A Coulomb centre in an anisotropic trap

(a) A particle in three dimensions has H = p₁² + p₂² + p₃² − 1/r + y² + z²/16, with ħ = 1 and momenta p₁, p₂, p₃ along x, y, z. Enclose its lowest energy E₀.
(b) As in (a), with H = p₁² + p₂² + p₃² − 1/r + 4x² + y² + z²/16.

Bounds are rounded outwards (lower ones down, upper ones up). Gaps and percentages come from the rounded numbers as printed.

(a) Split the coefficient of pᵢ² as sᵢ² + tᵢ². Expanding Σ‖(sᵢ∂ᵢ + κxᵢ/r)ψ‖² ≥ 0 gives Σsᵢ²pᵢ² ≥ (κ/r)Σsᵢ(1 − xᵢ²/r²) − κ², and the last sum is at least that of the two smallest sᵢ, so κ can be set to cancel the Coulomb term. The rest of each kinetic term goes to the trap, as t²p² + w²x² ≥ tw.

All of the kinetic energy: s = (1, 1, 1) needs κ = 1/(1 + 1) = 1/2, so E₀ ≥ −1/4 = −0.25.

One share for all axes: s = (4/5, 4/5, 4/5) leaves t = (3/5, 3/5, 3/5), and needs κ = 1/(4/5 + 4/5) = 5/8, so E₀ ≥ −25/64 + 3/5 + 3/20 = 23/64 > 0.359.

A share for each axis: s = (1, 3/5, 12/13) leaves t = (0, 4/5, 5/13), and needs κ = 1/(3/5 + 12/13) = 65/99, so E₀ ≥ −4225/9801 + 4/5 + 5/52 > 0.465.

A radial state sees the averages over the axes, (−∇² + V) with V = 17r²/48 − 1/r; call the bracket's lowest level ε. The state ψ = e^(−a²r²/2) has ⟨rⁿ⁺²⟩/⟨rⁿ⟩ = (n + 3)/(2a²) and ⟨r⟩ = 2/(√π·a), and kinetic energy 3a²/2. So ⟨−∇² + V⟩ = 3a²/2 + 17/(32a²) − 2a/√π, which has a minimum near a = 0.886, and a = 5/6 gives ε ≤ 25/24 + 153/200 − 5/(3√π) < 0.867. Hence E₀ ≤ ε ≤ 271/150 − 5/(3√π) < 0.867.

So 0.465 ≤ E₀ ≤ 0.867, a gap of 42% of the kinetic energy (0.960). Numerically (uncertified) E₀ ≈ 0.6107. On the same scale the lower bounds −0.250, 0.359 and 0.465 miss it by 90%, 26% and 15%, and the upper by 27%.

(b) All of the kinetic energy: s = (1, 1, 1) needs κ = 1/(1 + 1) = 1/2, so E₀ ≥ −1/4 = −0.25.

One share for all axes: s = (3/5, 3/5, 3/5) leaves t = (4/5, 4/5, 4/5), and needs κ = 1/(3/5 + 3/5) = 5/6, so E₀ ≥ −25/36 + 8/5 + 4/5 + 1/5 = 343/180 > 1.90.

A radial state sees the averages over the axes, (−∇² + V) with V = 27r²/16 − 1/r; call the bracket's lowest level ε. The state ψ = e^(−a²r²/2) has ⟨rⁿ⁺²⟩/⟨rⁿ⟩ = (n + 3)/(2a²) and ⟨r⟩ = 2/(√π·a), and kinetic energy 3a²/2. So ⟨−∇² + V⟩ = 3a²/2 + 81/(32a²) − 2a/√π, which has a minimum near a = 1.25, and a = 5/4 gives ε ≤ 75/32 + 81/50 − 5/(2√π) < 2.56. Hence E₀ ≤ ε ≤ 3171/800 − 5/(2√π) < 2.56.

So 1.90 ≤ E₀ ≤ 2.56, a gap of 33% of the kinetic energy (2.02). Numerically (uncertified) E₀ ≈ 2.155. On the same scale the lower bounds −0.25 and 1.90 miss it by 119% and 13%, and the upper by 20%.